15 + 3 unequal charges on the sphere S² with the Coulomb repulsion 1/r

18 classical particles lie on the unit sphere in ℝ³: 15 of kind A with charge q = 1 and 3 of kind B with charge q = 2. A pair at chord distance r has the energy qq′ times 1/r. Enclose the lowest total energy E₀.

Bounds are rounded outwards (lower ones down, upper ones up). Unless stated otherwise, gaps come from the printed bounds, and shares of the gap are rounded so that they add up.

With t = x·y = 1 − r²/2, two unit charges have f(t) = 1/(2 − 2t)^(1/2). The zonal polynomials of S² are P₁ = t, P₂ = (3t² − 1)/2, P₃ = (5t³ − 3t)/2, P₄ = (35t⁴ − 30t² + 3)/8, … By the addition theorem, Σ_ij z_i z_j P_k(t_ij) ≥ 0 for any weights z.

First take z = q. Then any h = Σ c_k P_k ≤ f with c₁, c₂, … ≥ 0 gives E₀ ≥ [441c₀ − 27h(1)]/2, as Σq = 21 and Σq² = 27. That is the Delsarte–Yudin problem for M = 49/3 ≈ 16.333 equal particles. If their low multipoles vanished, a particle's partners would have Σ t^j = M⟨t^j⟩ − 1, with the uniform average ⟨t^j⟩, that is −1, 4.4444, −1, 2.2667, −1, 1.3333, … The best h of degree m touches f at the nodes t of their Gauss or Radau rule, with weights w, and proves 13.5 Σ w f. The table uses the unrounded t and w.
m | t (w) | f(t) | lower bound
1 | −0.065 (15.33) | 0.6851 | 141.8
2 | −1 (3.78), 0.240 (11.56) | 0.5000, 0.8113 | 152.06
3 | −0.616 (7.44), 0.454 (7.89) | 0.5563, 0.9566 | 157.81
4 | −1 (1.6), −0.371 (7.48), 0.539 (6.26) | 0.5000, 0.6039, 1.041 | 159.71
5 | −0.820 (3.66), −0.171 (6.36), 0.582 (5.31) | 0.5242, 0.6533, 1.094 | 160.430
6 | −1 (0.26), −0.789 (3.6), −0.157 (6.22), 0.584 (5.26) | 0.5000, 0.5286, 0.6573, 1.096 | 160.453

A single h touches f at the same t for all pairs, whatever their charges. Instead give pairs of the kinds a and b their own h_ab = c_ab + Σ G_k[a, b] P_k ≤ f. If the matrices G_k are positive semidefinite, each multipole term T_k = ½ Σ_ij q_i q_j G_k[a_i, a_j] P_k(t_ij) is nonnegative, and E is a constant plus Σ_pairs qq′(f − h_ab) + Σ T_k. A certificate of degree 4, checked in interval arithmetic, is
h_AA = 0.84799 + 0.5831 P₁ + 0.3544 P₂ + 0.1861 P₃ + 0.0668 P₄
h_AB = 0.83719 + 0.5418 P₁ + 0.3015 P₂ + 0.1359 P₃ + 0.039 P₄
h_BB = 0.82399 + 0.5035 P₁ + 0.2565 P₂ + 0.0998 P₃ + 0.0228 P₄
The G_k pass an exact positivity test, with determinants 4.4×10⁻⁵, 1.4×10⁻⁶, 0.00010, 2.0×10⁻⁶. The constant is qq′c_ab for each pair, less ½q² Σ_k G_k[a, a] for each particle:
E₀ ≥ 105 × 0.84799 + 90 × 0.83719 + 12 × 0.82399 − 7.5 × 1.1904 − 6 × 0.8826 = 160.05033.

Semidefinite programs give the best certificates. The middle columns are the dual optimum's nearest shell with at least 0.05 partners, as t (partners), and are uncertified.
degree | A around A | A around B | B around B | lower bound | seconds
1 | −0.036 (14) | −0.088 (15) | −0.143 (2) | 141.8 | 0.07
2 | 0.281 (10.84) | 0.206 (10.5) | 0.124 (2) | 152.17 | 0.1
4 | 0.599 (5.61) | 0.479 (6.25) | 0.341 (1.07) | 160.08 | 0.2
5 | 0.657 (4.35) | 0.507 (6.26) | 0.332 (0.6) | 160.969 | 0.2
7 | 0.661 (4) | 0.543 (6.12) | −0.319 (1.36) | 161.168 | 0.3
12 | 0.666 (3.9) | 0.539 (6.18) | −0.33 (1.39) | 161.1843 | 0.6
20 | 0.666 (3.9) | 0.54 (6.17) | −0.33 (1.4) | 161.1845 | 1.1

The best of 800 numerical descents (point group Cs) has its nearest pairs in these ranges (up to four in a row).
pairs | t (partners) | energy of all such pairs
A around A | 0.73 to 0.57 (3.87), 0.46 (0.27), 0.35 (0.27), 0.23 (0.27) | 84.7015
A around B | 0.58 to 0.51 (5.33), −0.03 (0.67), −0.11 to −0.23 (4.33), −0.52 (0.67) | 67.9037
B around B | 0.42 (0.67), −0.3 (1.33) | 8.6714
So 161.1845 ≤ E₀ ≤ 161.2766. Relative to the correlation energy (the 45.72 saved over random positions), the gap is 1.8% with a single h of degree 6, and with matrices 43% at degree 1, 20% at 2, 2.6% at 4, 0.67% at 5, 0.24% at 7, 0.20% at 12 and 0.20% at 20.

From unrounded values, the last gap comes from f − h on AA pairs (44%), T₆ (8%), T₅ (8%), T₁ (7%) and other terms, each no larger (33% in all). In the degree-20 certificate, the top eigenvectors of G₁, G₂, …, times the charges, weight a B 1.81, 1.61, 1.35, 1.01, 0.55, −0.18 times as much as an A, against the charge ratio 2.